Five electrons on a sphere

Five electrons move on a continuous sphere of radius R = 0.2 bohr. In units of R and ħ²/mR², and with angular momenta l, H = Σ½lᵢ² + ΣV over ten pairs, with V = 0.2/r along the chord r. E is the lowest level of symmetry ²Pᵉ.

Bounds are rounded outwards (lower ones down, upper ones up); a tiny safety margin can shift even round values. Gaps come from the printed numbers.

Shells l = 0, 1, 2, 3, … have energies 0, 1, 3, 6, … This symmetry first occurs in the configuration sp⁴, and has 1, 2, 2, 8, 3, 4, 9, … multiplets at kinetic energies 4, 5, 7, 8, 9, 10, 11, … So r ≤ 2 gives E ≥ 4 + 10 × 0.1 = 5.

In Legendre polynomials 1/r = ΣPₖ and r = 4/3 − (4/5)P₁ − (4/21)P₂ − … By exchange symmetry and angular momentum J, that state and the first of some other symmetries have these numbers of pairs.
pair | J | ⟨1/r⟩ = ⟨P₀⟩ + ⟨P₁⟩ + … | ⟨r⟩ | ²Pᵉ | ⁴Pᵉ | ²Sᵉ | ²Dᵉ
sp, antisymmetric | 1 | 1 − 1/3 = 2/3 | 8/5 | 2 | 7/2 | 3 | 3
sp, symmetric | 1 | 1 + 1/3 = 4/3 | 16/15 | 2 | 1/2 | 1 | 1
p², antisymmetric | 1 | 1 + 0 − 1/5 = 4/5 | 48/35 | 4 | 4 | 3 | 3
p², symmetric | 0 | 1 + 0 + 2/5 = 7/5 | 44/35 | 1/3 | 1/3 | 4/3 | 1/3
p², symmetric | 2 | 1 + 0 + 1/25 = 26/25 | 232/175 | 5/3 | 5/3 | 5/3 | 8/3
For ²Pᵉ, first order is 4 + 0.2 × (1.3333 + 2.6667 + 3.2000 + 0.4667 + 1.7333), so E ≤ 5.881. Bazley's V ≥ Π(ΠV⁻¹Π)⁻¹Π, with Π projecting on this configuration, puts 1/⟨r⟩ for ⟨1/r⟩, giving 4 + 0.2 × (1.2500 + 1.8750 + 2.9167 + 0.2652 + 1.2572) ≈ 5.513, but the untouched levels start at 5, so only that much is proved.

Projecting V + c on all products under a kinetic cut leaves the others above cut − 10c. For example 1/(V + 1.3) ≈ 0.675 − 0.0702P₁ − 0.0560P₂ − 0.0463P₃ − … Against Rayleigh–Ritz there, relative to the Coulomb shift 1.85:
cut | multiplets | c | lower | upper | gap | time
8 | 5 | 0.2 | 5.685 | 5.862 | 9.6% | 50 ms
9 | 13 | 0.3 | 5.730 | 5.856 | 6.8% | 0.096 s
12 | 29 | 0.6 | 5.756 | 5.855 | 5.4% | 0.20 s
16 | 81 | 1 | 5.787 | 5.849 | 3.4% | 0.78 s
19 | 176 | 1.3 | 5.792 | 5.849 | 3.1% | 3.3 s
At the last cut c = 0 would give 5.739. Altogether 5.792 ≤ E ≤ 5.849. In the trial state's main configurations, the projected (and trial) state has weight 0.989 (0.985) in sp⁴, 0.008 (0.010) in s²p²d, 0.002 (0.003) in p⁴d and 0.001 (0.001) in sp²d², and its pairs average P₁ ≈ −0.023 (−0.026), P₂ ≈ −0.063 (−0.063) and P₃ ≈ −0.0004 (−0.001).

The same method encloses those other symmetries' lowest levels.
symmetry | first in | first order | lowest level | against E
⁴Pᵉ | sp⁴ | 4 + 0.2 × (2.3333 + 0.6667 + 3.2000 + 0.4667 + 1.7333) ≈ 5.680 | [5.627, 5.661] | 0.131 to 0.222 below
²Sᵉ | sp⁴ | 4 + 0.2 × (2.0000 + 1.3333 + 2.4000 + 1.8667 + 1.7333) ≈ 5.867 | [5.770, 5.840] | order undecided
²Dᵉ | sp⁴ | 4 + 0.2 × (2.0000 + 1.3333 + 2.4000 + 0.4667 + 2.7733) ≈ 5.795 | [5.713, 5.764] | 0.028 to 0.136 below